Density-matrix bounds for HAlS as the Al–S bond stretches, (10e, 9o)

The model geometry is linear, with these bond lengths in Å: Al–S 2.00; Al–H 1.57. From there Al–S is set to r = 1.7, 2, 2.4, 2.9, 3.4, 4 and 5 Å, the pieces moving rigidly. At each point H is the Coulomb Hamiltonian of 10 electrons in the 9 natural orbitals of a ¹A₁ CASSCF/cc-pVDZ solution, with 10 inner orbitals (6 a₁, 2 b₁, 2 b₂) kept full. This finite model is defined by its integrals in double precision, and its lower bounds say nothing about the continuum.

Orbitals at 2 Å (C2v labels; main atomic weights):
1 (a₁): mainly s (σ); S 3s 76%, Al 3p 11%
2 (a₁): σ(Al–H); H 1s 45%, Al 3s 31%
3 (b₁), 4 (b₂): π(Al–S); S 3p 81%, Al 3p 18%
5 (a₁): σ(Al–S); S 3p 65%, Al 3p 12%
6 (a₁): σ*(Al–S, Al–H); Al 3s 48%, H 1s 23%
7 (b₁), 8 (b₂): π*(Al–S); Al 3p 55%, S 3p 17%, non-valence 28%
9 (a₁): σ*(Al–S, Al–H); Al 3p 36%, H 1s 19%, non-valence 33%

E(r) is H's lowest singlet eigenvalue, in millihartree (mEh) from −640.047 hartree. The correlation energy will mean its depth below the restricted Hartree–Fock solution of H that is reached from Φ, the closed-shell determinant of these orbitals with most weight in that state. How do the lower bounds hold up along this path, and do MP2 or coupled cluster fall below them?

Energy bounds are rounded outwards (lower ones down, upper ones up), and MP2, CCSD and CCSD(T) energies towards E. The bounds' gaps, and the percentages that follow, come from the printed numbers.

⟨H⟩ is linear in the one- and two-electron density matrices (the moments), so its minimum under conditions that every state obeys is a lower bound, here certified in interval arithmetic. The minimizing moments are called the optimum. With annihilators a, occupations n = a†a and their total N, ⟨B†B⟩ ≥ 0 for any linear combination B of monomials aa (D), a†a† (Q) or a†a (G). For aaa (T1) or a†aa (T2), the three-electron terms cancel in ⟨B†B + BB†⟩ ≥ 0. The moments are spin-invariant, and obey the sum rules ⟨X(N − 10)⟩ = ⟨XS_z⟩ = 0 for X = 1 or a†a.

Full CI gives the trial state Ψ (¹A₁), which is numerically exact, so the gaps below are the lower bounds' own slack.
r | natural occupations | weight of Φ | correlation energy | E ≤
1.7 Å | 2.00 1.98 1.98 1.98 1.97 0.03 0.03 0.03 0.01 | 0.95 | 70.1 | 2.018
2 Å | 2.00 1.97 1.97 1.97 1.96 0.04 0.04 0.04 0.02 | 0.94 | 79.1 | −79.654
2.4 Å | 2.00 1.97 1.95 1.95 1.93 0.07 0.05 0.05 0.02 | 0.91 | 91.7 | −43.911
2.9 Å | 2.00 1.97 1.93 1.93 1.85 0.15 0.08 0.08 0.02 | 0.85 | 91.7 | 34.524
3.4 Å | 2.00 1.97 1.88 1.88 1.75 0.27 0.12 0.12 0.02 | 0.76 | 70.6 | 88.20
4 Å | 2.00 1.98 1.87 1.78 1.78 0.44 0.06 0.06 0.02 | 0.72 | 64.6 | 108.268
5 Å | 2.00 1.98 1.87 1.70 1.70 0.61 0.06 0.06 0.02 | 0.64 | 69.2 | 110.832

Lower bounds, with each gap as a share of the correlation energy:
r | DQ | DQG | DQG+T1 | DQG+T1+T2
1.7 Å | −273 (392%) | −6.41 (12%) | −0.73 (3.9%) | 1.842 (0.25%)
2 Å | −441 (457%) | −89.43 (12%) | −83.58 (5.0%) | −79.984 (0.42%)
2.4 Å | −540 (541%) | −55.39 (13%) | −49.69 (6.3%) | −44.600 (0.75%)
2.9 Å | −638 (733%) | 18.75 (17%) | 25.20 (10%) | 32.920 (1.7%)
3.4 Å | −743 (1177%) | 67.7 (29%) | 74.52 (19%) | 84.75 (4.9%)
4 Å | −737 (1308%) | 98.50 (15%) | 102.82 (8.4%) | 107.548 (1.1%)
5 Å | −865 (1410%) | 104.94 (8.5%) | 108.37 (3.6%) | 110.722 (0.16%)
mean seconds | 0.2 | 0.4 | 0.9 | 6.4

Next is the DQG optimum, uncertified. An eigenvalue is the least value of a condition's mean square over B with coefficients of norm 1 (– if above −10⁻⁵). At 3.4 Å, 4 Å and 5 Å another singlet is so close that the optimum may resemble a mixture of states.
r | DQG gap | largest difference from Ψ's occupations | T1 eigenvalue | T2 eigenvalue | gap closed by T1
1.7 Å | 8.428 | 0.0062 | −0.0060 | −0.011 | 67%
2 Å | 9.776 | 0.0090 | −0.0089 | −0.014 | 60%
2.4 Å | 11.479 | 0.017 | −0.012 | −0.017 | 50%
2.9 Å | 15.774 | 0.042 | −0.020 | −0.025 | 41%
3.4 Å | 20.5 | 0.088 | −0.022 | −0.033 | 33%
4 Å | 9.768 | 0.13 | −0.020 | −0.022 | 44%
5 Å | 5.892 | 0.14 | −0.018 | −0.031 | 58%

At 2 Å, Ψ has the leading weights |222220000⟩ 0.936, |221120110⟩ 0.0088, |220220200⟩ 0.0060 (digits are occupations of that point's natural orbitals, in order). The DQG optimum violates T1, for example on orbitals 3, 4 [π(Al–S)] and 7, 8 [π*(Al–S)]. Take B₁ = a₇↑a₄↓a₄↑ and B₂ = a₈↓a₄↑a₃↑ (braces are anticommutators).
rounded mean of | Ψ | DQG
{B₁†, B₁} = n₄↑n₄↓n₇↑ + (1−n₄↑)(1−n₄↓)(1−n₇↑) = 1 − n₄↑ − n₄↓ − n₇↑ + n₄↑n₄↓ + n₄↑n₇↑ + n₄↓n₇↑ | 0.0202 | 0.0193
{B₂†, B₂} = n₃↑n₄↑n₈↓ + (1−n₃↑)(1−n₄↑)(1−n₈↓) | 0.0099 | 0.0032
{B₁†, B₂} = −[n₄↑ + (1−n₄↑)]a†₄↓a†₇↑a₈↓a₃↑ = −a†₄↓a†₇↑a₈↓a₃↑ | −0.0099 | −0.0107
In the last column the cross term's size exceeds the Cauchy–Schwarz limit √(0.0193×0.0032) = 0.0079. For B = B₁ + 2B₂, ⟨B†B + BB†⟩ = 0.0193 + 4×0.0032 − 4×0.0107 = −0.0107, against 0.0202 in Ψ. Alone, this 2×2 block gives E ≥ −89.35, closing 0.8% of the gap.

That optimum also violates T2, for example on orbitals 3 [π(Al–S)], 5 [σ(Al–S)], 6 [σ*(Al–S, Al–H)] and 7 [π*(Al–S)]. Take B₁ = a†₇↓a₇↑a₅↑ and B₂ = a†₆↓a₇↑a₃↑.
rounded mean of | Ψ | DQG
{B₁†, B₁} = n₅↑n₇↑(1−n₇↓) + (1−n₅↑)(1−n₇↑)n₇↓ = n₇↓ + n₅↑n₇↑ − n₅↑n₇↓ − n₇↑n₇↓ | 0.0097 | 0.0072
{B₂†, B₂} = n₃↑(1−n₆↓)n₇↑ + (1−n₃↑)n₆↓(1−n₇↑) | 0.0035 | −0.0003
{B₁†, B₂} = −[n₇↑ + (1−n₇↑)]a†₅↑a†₆↓a₇↓a₃↑ = −a†₅↑a†₆↓a₇↓a₃↑ | −0.0026 | −0.0045
The last column's −0.0003 for B₂ is already impossible, and the cross term makes it worse. For B = B₁ + 2B₂, ⟨B†B + BB†⟩ = 0.0072 − 4×0.0003 − 4×0.0045 = −0.0120, against 0.0133 in Ψ. Alone, this 2×2 block gives E ≥ −89.39, closing 0.4% of the gap.

At 3.4 Å, where the DQG gap is largest in mEh, Ψ has the leading weights |222220000⟩ 0.763, |221211100⟩ 0.053, |222111010⟩ 0.053. The DQG optimum violates T1, for example on orbitals 2 [σ(Al–H)], 6 [σ*(Al–S)] and 9 [σ*(Al–H)]. For B = a₉↑a₆↑a₂↑, {B†, B} = n₂↑n₆↑n₉↑ + (1−n₂↑)(1−n₆↑)(1−n₉↑) = 1 − n₂↑ − n₆↑ − n₉↑ + n₂↑n₆↑ + n₂↑n₉↑ + n₆↑n₉↑ has the mean 0.003 in Ψ, but −0.005 in that optimum. Alone, this inequality gains next to nothing.

That optimum also violates T2, for example on orbitals 3 [S 3pπ], 5 [σ(Al–S)], 6 [σ*(Al–S)] and 7 [Al 3pπ]. Take B₁ = a†₆↓a₇↑a₅↑ and B₂ = a†₇↓a₇↑a₃↑.
rounded mean of | Ψ | DQG
{B₁†, B₁} = n₅↑(1−n₆↓)n₇↑ + (1−n₅↑)n₆↓(1−n₇↑) = n₆↓ − n₅↑n₆↓ + n₅↑n₇↑ − n₆↓n₇↑ | 0.055 | 0.078
{B₂†, B₂} = n₃↑n₇↑(1−n₇↓) + (1−n₃↑)(1−n₇↑)n₇↓ | 0.012 | 0.001
{B₁†, B₂} = −[n₇↑ + (1−n₇↑)]a†₅↑a†₇↓a₆↓a₃↑ = −a†₅↑a†₇↓a₆↓a₃↑ | 0.015 | 0.025
In the last column the cross term's size exceeds the Cauchy–Schwarz limit √(0.078×0.001) = 0.009. For B = B₁ − 3B₂, ⟨B†B + BB†⟩ = 0.078 + 9×0.001 − 6×0.025 = −0.063, against 0.073 in Ψ. Alone, this 2×2 block gains next to nothing.

At 5 Å, Ψ has the leading weights |222220000⟩ 0.645, |222022000⟩ 0.141, |222202000⟩ 0.141. The DQG optimum violates T1, for example on orbitals 3 [σ on Al] and 7, 8 [Al 3pπ]. Take B₁ = a₈↓a₈↑a₇↑ and B₂ = a₇↑a₃↓a₃↑.
rounded mean of | Ψ | DQG
{B₁†, B₁} = n₇↑n₈↑n₈↓ + (1−n₇↑)(1−n₈↑)(1−n₈↓) = 1 − n₇↑ − n₈↑ − n₈↓ + n₇↑n₈↑ + n₇↑n₈↓ + n₈↑n₈↓ | 0.935 | 0.911
{B₂†, B₂} = n₃↑n₃↓n₇↑ + (1−n₃↑)(1−n₃↓)(1−n₇↑) | 0.032 | 0.018
{B₁†, B₂} = [n₇↑ + (1−n₇↑)]a†₈↑a†₈↓a₃↓a₃↑ = a†₈↑a†₈↓a₃↓a₃↑ | −0.173 | −0.168
For B = B₁ + 4B₂, the last column gives ⟨B†B + BB†⟩ = 0.911 + 16×0.018 − 8×0.168 = −0.145, against 0.063 in Ψ. Alone, this 2×2 block, the better of two tried, gives E ≥ 105.78, closing 14% of the gap.

MP2, CCSD (iterated from the CISD amplitudes) and CCSD(T) are floating-point values for the same H, on the restricted Hartree–Fock solution that Φ relaxes to.
r | HOMO–LUMO gap (hartree) | MP2 | CCSD | CCSD(T)
1.7 Å | 0.74 | 15.5 | 2.70 | 2.24
2 Å | 0.61 | −67.2 | −78.44 | −79.23
2.4 Å | 0.46 | −29.6 | −40.6 | −43.12
2.9 Å | 0.37 | 70.3 | 39.9 | 35.92
3.4 Å | 0.33 | 126.1 | 91.3 | 89.62
4 Å | 0.28 | 140.5 | 109.11 | 108.70
5 Å | 0.25 | 147.2 | 111.09 | 110.983
All the values shown lie above the upper bounds, and so above E.

One point's lower bound and another's upper bound enclose E(5 Å) − E(2 Å), which the trial energies put at 190.486.
conditions | at least | at most | width over that
DQG | 104.94 − (−79.654) = 184.594 | 110.832 − (−89.43) = 200.262 | 8.2%
DQG+T1 | 108.37 − (−79.654) = 188.024 | 110.832 − (−83.58) = 194.412 | 3.4%
DQG+T1+T2 | 110.722 − (−79.654) = 190.376 | 110.832 − (−79.984) = 190.816 | 0.23%
DQG proves that 2 Å is the lowest of these points in this orbital space, whereas DQ cannot rule out 1.7 Å, 2.4 Å, 2.9 Å, 3.4 Å, 4 Å or 5 Å.